A Delsarte–Yudin test of a cyclic code of length 13 and dimension 4 over GF(5) as a ground state of 1/(r² + 2) on S⁵¹

N = 625 classical particles lie on the unit sphere in ℝ⁵², and r is the chord between two. The energy E sums 1/(r² + 2) over all 195000 pairs, and E₀ is its minimum. The candidate is the sequences of length 13 over GF(5) that obey the linear recurrence with characteristic polynomial z⁴ + 3z³ + 3z + 1, with each symbol replaced by a vertex of a regular simplex in ℝ⁴ centred at 0 and the whole vector normalized.

Bounds are rounded outwards (lower ones down, upper ones up). Unlike other decimals, differences from a bound (also as percentages) use its printed value, and shares of the slack are rounded so that they add up.

Words that differ in w places have the inner product 1 − (5/52)w. The code is linear, and listing it gives each word's partners as 52 at w = 8, 104 at w = 9, 208 at w = 10, 104 at w = 11, 104 at w = 12, 52 at w = 13.

With t = x·y = 1 − r²/2, a pair has f(t) = 1/(4 − 2t). The zonal polynomials of S⁵¹ are P₁ = t, P₂ = (52t² − 1)/51, P₃ = (18t³ − t)/17, P₄ = (1008t⁴ − 108t² + 1)/901, … Decimals are calculated from unrounded values, and then rounded.
t | partners n | f | P₂ | P₃ | P₄
−1/4 | 52 | 2/9 | 3/68 | −1/544 | −29/14416
−2/13 | 104 | 13/56 | 1/221 | 194/37349 | −0.0011005
−3/52 | 104 | 26/107 | −43/2652 | 3813/1195168 | 0.00072331
1/26 | 208 | 13/51 | −4/221 | −329/149396 | 0.00093501
7/52 | 104 | 26/97 | −1/884 | −6377/1195168 | −0.00069489
3/13 | 52 | 13/46 | 23/663 | −21/37349 | −0.0021007
So E/N = ½ Σ n f = 78.28049. The candidate's structure factors S_k = 1 + Σ n P_k are S₁ = 0, S₂ = 0, S₃ = 16875/22984, S₄ = 529375/609076, so it's a 2-design. Any configuration's S_k are sums of squares, and for h = Σ c_k P_k,
2E/N = 625c₀ − h(1) + Σ n (f − h) + Σ_(k≥1) c_k S_k.
A bound needs h ≤ f and c₁, c₂, … ≥ 0.

In an ideal 3-design, the 624 partners would have Σt = −1, Σt² = 573/52, Σt³ = −1. Gauss quadrature puts them at the roots of 29744t² + 2652t − 521, that is at −0.1842, 0.0951, with weights 215.98, 408.02. Let h touch f nearby. The divided differences of f at −1/5, −1/5, 1/10, 1/10 are
order 0: 5/22, 5/22, 5/19, 5/19
order 1: 25/242, 25/209, 50/361
order 2: 125/2299, 250/3971
order 3: 1250/43681
Newton's products expand as
t + 1/5 = 1/5 + P₁
(t + 1/5)² = 77/1300 + (2/5) P₁ + (51/52) P₂
(t + 1/5)²(t − 1/10) = 23/13000 + (1/18) P₁ + (153/520) P₂ + (17/18) P₃
So h = 0.251205 + (99575/786258) P₁ + (6375/103246) P₂ + (10625/393129) P₃. The slack f − h = (1250/43681)(t + 1/5)²(t − 1/10)²/(2 − t) is nonnegative on [−1, 1). Hence E₀/N ≥ (625c₀ − h(1))/2 ≈ (625 × 0.251205 − 40765/87362)/2, and
78.2682 ≤ E₀/N ≤ 78.2805.

These bounds differ by 0.0123, which is 12% of the 0.0998 saved over random positions. Of the slack, 0.8% comes from t = −1/4, 0.8% from t = −2/13, 3.0% from t = −3/52, 2.6% from t = 1/26, 0.9% from t = 7/52, 10.9% from t = 3/13 and 81.0% from S₃.

Lower degrees give 77.93 (degree 1, contacts at −0.002) and 78.16 (degree 2, contacts at −1, 0.016).